A ladder of bounds on the lowest ¹Σ⁺, ³Σ⁺ and ³Π levels of LiHeH₂⁵⁺ (line, R = 0.8 bohr)

Two electrons move in the continuum around fixed nuclei: H(1), Li, He and H(2) lie on a line in that order, with spacing R, where R = 0.8. In atomic units Ĥ = h₁ + h₂ + 1/r₁₂, with h = −∇²/2 − 1/r_H(1) − 3/r_Li − 2/r_He − 1/r_H(2). Energies omit the nuclear repulsion, 2/0.8 + 3/0.8 + 6/0.8 + 2/1.6 + 3/1.6 + 1/2.4 ≈ 17.292. The point group is C∞v, of whose rotations about the z axis only multiples of 45° are used to sort the states. In each of the sectors ¹Σ⁺ (totally symmetric), ³Σ⁺ and ³Π (transforming like x), the levels are E₀ ≤ E₁ ≤ …, with each multiplet counted once. Enclose E₀.

Bounds are rounded outwards (lower ones and ρ down, upper ones up). Percentage gaps come from the printed numbers.

The simplest bound unites the centres. With the hydrogen-like g_A = −∇²/2 − 7/r_A, h = (1/7)g_H(1) + (3/7)g_Li + (2/7)g_He + (1/7)g_H(2), so dropping the repulsion and filling each g's shells gives at least −49 for singlets (1s²) and −30.625 for triplets (1s 2s). The states of h below −1.14 are counted by the eigenvalues above 1 of its Birman–Schwinger kernel. Expanding that in 2024 Sturmians, with a bound on the rest, shows that eigenvalue number 31 is at most 0.977, so there are only 30: 10×σ + 6×π + 3×δ + φ. Gaussian orbitals |i⟩ approximate those, and 3×σ + 2×π more allow for correlation. Bounds on their residuals prove h ≥ Σ eᵢ|i⟩⟨i| − 1.14(1 − P), where P projects on all 37. These are the main ones used below, with their radius about the centre of charge, their mean inverse distance from each kind of centre (which shows where they sit) and their e:

orbital | √⟨r²⟩ | ⟨1/r_H(1)⟩ | ⟨1/r_Li⟩ | ⟨1/r_He⟩ | ⟨1/r_H(2)⟩ | e
1σ | 0.602 | 1.11 | 2.89 | 1.56 | 0.72 | −9.019
2σ | 0.909 | 0.91 | 1.43 | 2.05 | 1.20 | −6.060
1π | 1.16 | 0.76 | 1.08 | 0.99 | 0.66 | −4.086
3σ | 1.46 | 1.27 | 1.10 | 0.82 | 0.78 | −3.926
4σ | 1.6 | 0.62 | 0.90 | 0.80 | 1.00 | −3.040
5σ | 1.8 | 0.75 | 0.74 | 0.99 | 0.69 | −2.846
2π | 1.7 | 0.67 | 0.71 | 0.73 | 0.68 | −2.648
3π | 2.5 | 0.47 | 0.58 | 0.54 | 0.43 | −2.105
4π | 2.6 | 0.48 | 0.46 | 0.46 | 0.48 | −1.598

¹Σ⁺ has 13·14/2 (σ⊗σ) + 8·9/2 (π⊗π) + 3·4/2 (δ⊗δ) + 1·2/2 (φ⊗φ) = 134 configurations. ³Σ⁺ has 13·12/2 (σ⊗σ) + 8·7/2 (π⊗π) + 3·2/2 (δ⊗δ) = 109 configurations. ³Π has 13·8 (σ⊗π) + 8·3 (π⊗δ) + 3·1 (δ⊗φ) = 131 configurations. Without repulsion a configuration has its bare energy, the sum of its e. A state with an electron outside P is only known to lie above −9.019 − 1.14 = −10.159, a ceiling on every bound from these orbitals. Bazley's projection restores part of the repulsion: by Cauchy–Schwarz, 1/r₁₂ is at least the operator that is (Q r₁₂ Q)⁻¹ on a set Q of configurations and 0 elsewhere, so that replacement lowers every level.

Alone in Q, a configuration is lifted by 1/⟨r₁₂⟩, which is less than its true ⟨1/r₁₂⟩, while the others stay at their bare energies. The lowest few are:

sector | configuration | bare | ⟨r₁₂⟩ | bare + 1/⟨r₁₂⟩ | ⟨1/r₁₂⟩
¹Σ⁺ | (1σ)² | −9.019 − 9.019 = −18.038 | 0.7256 | −16.66 | 1.85
¹Σ⁺ | 1σ 2σ | −9.019 − 6.060 = −15.079 | 0.9049 | −13.97 | 1.52
¹Σ⁺ | 1σ 3σ | −9.019 − 3.926 = −12.945 | 1.381 | −12.22 | 1.04
¹Σ⁺ | (2σ)² | −6.060 − 6.060 = −12.120 | 1.091 | −11.20 | 1.30
³Σ⁺ | 1σ 2σ | −9.019 − 6.060 = −15.079 | 1.179 | −14.23 | 0.980
³Σ⁺ | 1σ 3σ | −9.019 − 3.926 = −12.945 | 1.436 | −12.25 | 0.817
³Σ⁺ | 1σ 4σ | −9.019 − 3.040 = −12.059 | 1.647 | −11.45 | 0.722
³Σ⁺ | 1σ 5σ | −9.019 − 2.846 = −11.865 | 1.817 | −11.31 | 0.671
³Π | 1σ 1π | −9.019 − 4.086 = −13.105 | 1.266 | −12.32 | 0.928
³Π | 1σ 2π | −9.019 − 2.648 = −11.667 | 1.716 | −11.08 | 0.686
³Π | 1σ 3π | −9.019 − 2.105 = −11.124 | 2.369 | −10.70 | 0.528
³Π | 1σ 4π | −9.019 − 1.598 = −10.617 | 2.536 | −10.22 | 0.454

With Q made of all configurations of the lowest orbitals (45 s in all), each sector's first two levels are bounded as follows:

orbitals | size of Q in ¹Σ⁺ | E₀ ≥ | E₁ ≥ | size of Q in ³Σ⁺ | E₀ ≥ | E₁ ≥ | size of Q in ³Π | E₀ ≥ | E₁ ≥
1 | 1 | −16.660 | −15.079 | 0 | −15.079 | −12.945 | 0 | −13.105 | −11.667
2 | 3 | −16.621 | −13.937 | 1 | −14.232 | −12.945 | 0 | −13.105 | −11.667
4 | 4 | −16.610 | −13.937 | 1 | −14.232 | −12.945 | 2 | −12.315 | −11.667
5 | 7 | −16.570 | −13.934 | 3 | −14.205 | −12.245 | 3 | −12.308 | −11.667
7 | 16 | −16.552 | −13.870 | 10 | −14.186 | −12.232 | 5 | −12.304 | −11.667
13 | 22 | −16.547 | −13.865 | 13 | −14.184 | −12.230 | 18 | −12.275 | −11.077
18 | 47 | −16.535 | −13.856 | 34 | −14.178 | −12.212 | 36 | −12.273 | −11.073
30 | 83 | −16.527 | −13.847 | 63 | −14.174 | −12.206 | 81 | −12.265 | −11.056
32 | 106 | −16.514 | −13.800 | 84 | −14.158 | −12.195 | 93 | −12.264 | −11.056
37 | 134 | −16.434 | −13.768 | 109 | −14.147 | −12.175 | 131 | −12.235 | −11.036

For a normalized ψ of K symmetrized correlated Gaussians, λ = ⟨Ĥ⟩ is an upper bound and r = (Ĥ − λ)ψ is the residual. If λ < ρ ≤ E₁, then (Ĥ − E₀)(Ĥ − ρ) ≥ 0, which gives Temple's E₀ ≥ λ − ‖r‖²/(ρ − λ). Even with half its kinetic energy, h is certified to stay above −14.2. So with T the electrons' kinetic energy and any s > 0, Ĥ + c ≥ (T + s)/2 for c = 28.4 + s/2. Dividing the product by Ĥ + c discounts the residual's short wavelengths, and gives the weighted bound E₀ ≥ λ − μ(ρ + c)/(ρ − λ) for a certified μ ≥ 2⟨r|(T + s)⁻¹|r⟩. Both norms are rounded up far enough to cover the rounding of λ.

¹Σ⁺ has ρ = −13.768, s = 5 and c = 30.9:

K | λ | ‖r‖² | μ | Temple's bound | weighted bound | seconds
4 | −16.134 | 28.8 | 0.300 | −28.4 | −18.307 | 0.2
8 | −16.256 | 21.3 | 0.127 | −24.82 | −17.131 | 0.5
16 | −16.300 | 12.0 | 0.0312 | −21.04 | −16.512 | 1.1
32 | −16.3119 | 6.74 | 0.00686 | −18.97 | −16.3581 | 1.9
64 | −16.31428 | 2.84 | 0.000918 | −17.43 | −16.32046 | 4.7
128 | −16.314595 | 1.06 | 8.59×10⁻⁵ | −16.731 | −16.315173 | 14
256 | −16.3146230 | 0.449 | 8.54×10⁻⁶ | −16.491 | −16.3146805 | 54

In the last row ρ − λ = 2.5466230, so the weighted bound subtracts 8.54×10⁻⁶·17.132/2.5466230 ≤ 0.0000575.

³Σ⁺ has ρ = −12.175, s = 5 and c = 30.9:

K | λ | ‖r‖² | μ | Temple's bound | weighted bound | seconds
4 | −13.853 | 27.2 | 0.379 | −30.1 | −18.083 | 0.2
8 | −14.027 | 21.1 | 0.180 | −25.5 | −15.847 | 0.3
16 | −14.100 | 12.9 | 0.0487 | −20.81 | −14.574 | 0.7
32 | −14.1171 | 7.20 | 0.0103 | −17.83 | −14.2165 | 1.6
64 | −14.1209 | 3.43 | 0.00145 | −15.89 | −14.1349 | 4.7
128 | −14.12146 | 1.28 | 0.000148 | −14.780 | −14.12289 | 15
256 | −14.121516 | 0.532 | 1.56×10⁻⁵ | −14.395 | −14.121667 | 53

In the last row ρ − λ = 1.946516, so the weighted bound subtracts 1.56×10⁻⁵·18.725/1.946516 ≤ 0.000151.

³Π has ρ = −11.036, s = 5 and c = 30.9 (its Gaussians also reach ³Φ, which Bazley's bound puts above −10.159):

K | λ | ‖r‖² | μ | Temple's bound | weighted bound | seconds
4 | −12.073 | 18.1 | 0.206 | −29.6 | −16.019 | 0.2
8 | −12.171 | 11.6 | 0.0738 | −22.4 | −13.463 | 0.6
16 | −12.201 | 8.52 | 0.0223 | −19.52 | −12.582 | 1.2
32 | −12.2106 | 4.15 | 0.00479 | −15.75 | −12.2917 | 2.8
64 | −12.2123 | 2.32 | 0.000898 | −14.19 | −12.2275 | 7.3
128 | −12.21269 | 0.793 | 0.000184 | −12.887 | −12.21580 | 23
256 | −12.212752 | 0.358 | 4.26×10⁻⁵ | −12.517 | −12.213472 | 88

In the last row ρ − λ = 1.176752, so the weighted bound subtracts 4.26×10⁻⁵·19.864/1.176752 ≤ 0.000720.

Here are the lower bounds together. In brackets is each one's gap to the best upper bound, relative to the ionization energy (the ion's ground energy, from a separate trial function, less this level's upper bound: −9.017 + 16.314 = 7.297 for ¹Σ⁺, −9.017 + 14.121 = 5.104 for ³Σ⁺, −9.017 + 12.212 = 3.195 for ³Π).

method | ¹Σ⁺ | ³Σ⁺ | ³Π
united centres | −49 (448%) | −30.625 (323%) | −30.625 (576%)
bare | −18.038 (24%) | −15.079 (19%) | −13.105 (28%)
Bazley, one configuration | −16.660 (4.7%) | −14.232 (2.2%) | −12.316 (3.2%)
Bazley, 37 orbitals | −16.434 (1.6%) | −14.147 (0.50%) | −12.235 (0.70%)
Temple | −16.491 (2.4%) | −14.395 (5.4%) | −12.517 (9.5%)
weighted | −16.3146805 (0.00079%) | −14.121667 (0.0030%) | −12.213472 (0.023%)
E₀ ∈ | [−16.3146805, −16.3146230] | [−14.121667, −14.121516] | [−12.213472, −12.212752]

³Σ⁺ − ¹Σ⁺ is in [2.1929560, 2.1931645], and the first row whose bound on ³Σ⁺ proves that order is "bare". ³Π − ¹Σ⁺ is in [4.1011510, 4.1019285], and the first row whose bound on ³Π proves that order is "bare". Adding at least 17.291 for the centres puts ¹Σ⁺ above 0.976, at least 8.198 above separated ground-state Li⁺ + He²⁺ + H⁺ + H⁺ (at most −(3 − 5/16)² ≤ −7.222, by a screened 1s² trial function). Adding at least 17.291 for the centres puts ³Σ⁺ above 3.169, at least 9.669 above separated ground-state Li²⁺ + He⁺ + H⁺ + H⁺ (−9/2 − 2 = −6.5). The lowest triplet is ³Σ⁺, as the same methods give ³Π ≥ −12.213472, ³Δ ≥ −10.766 and at least −10.159 in every other sector. The last trial functions have these means, which are not bounds (Σ runs over the electrons, and equivalent centres are averaged):

state | kinetic energy | r₁₂ | 1/r₁₂ | Σ1/r_H(1) | Σ1/r_Li | Σ1/r_He | Σ1/r_H(2)
¹Σ⁺ | 7.979 | 0.826 | 1.593 | 2.152 | 5.271 | 3.214 | 1.494
³Σ⁺ | 8.509 | 1.24 | 0.926 | 2.004 | 4.199 | 3.499 | 1.957
³Π | 6.594 | 1.38 | 0.850 | 1.820 | 3.829 | 2.488 | 1.374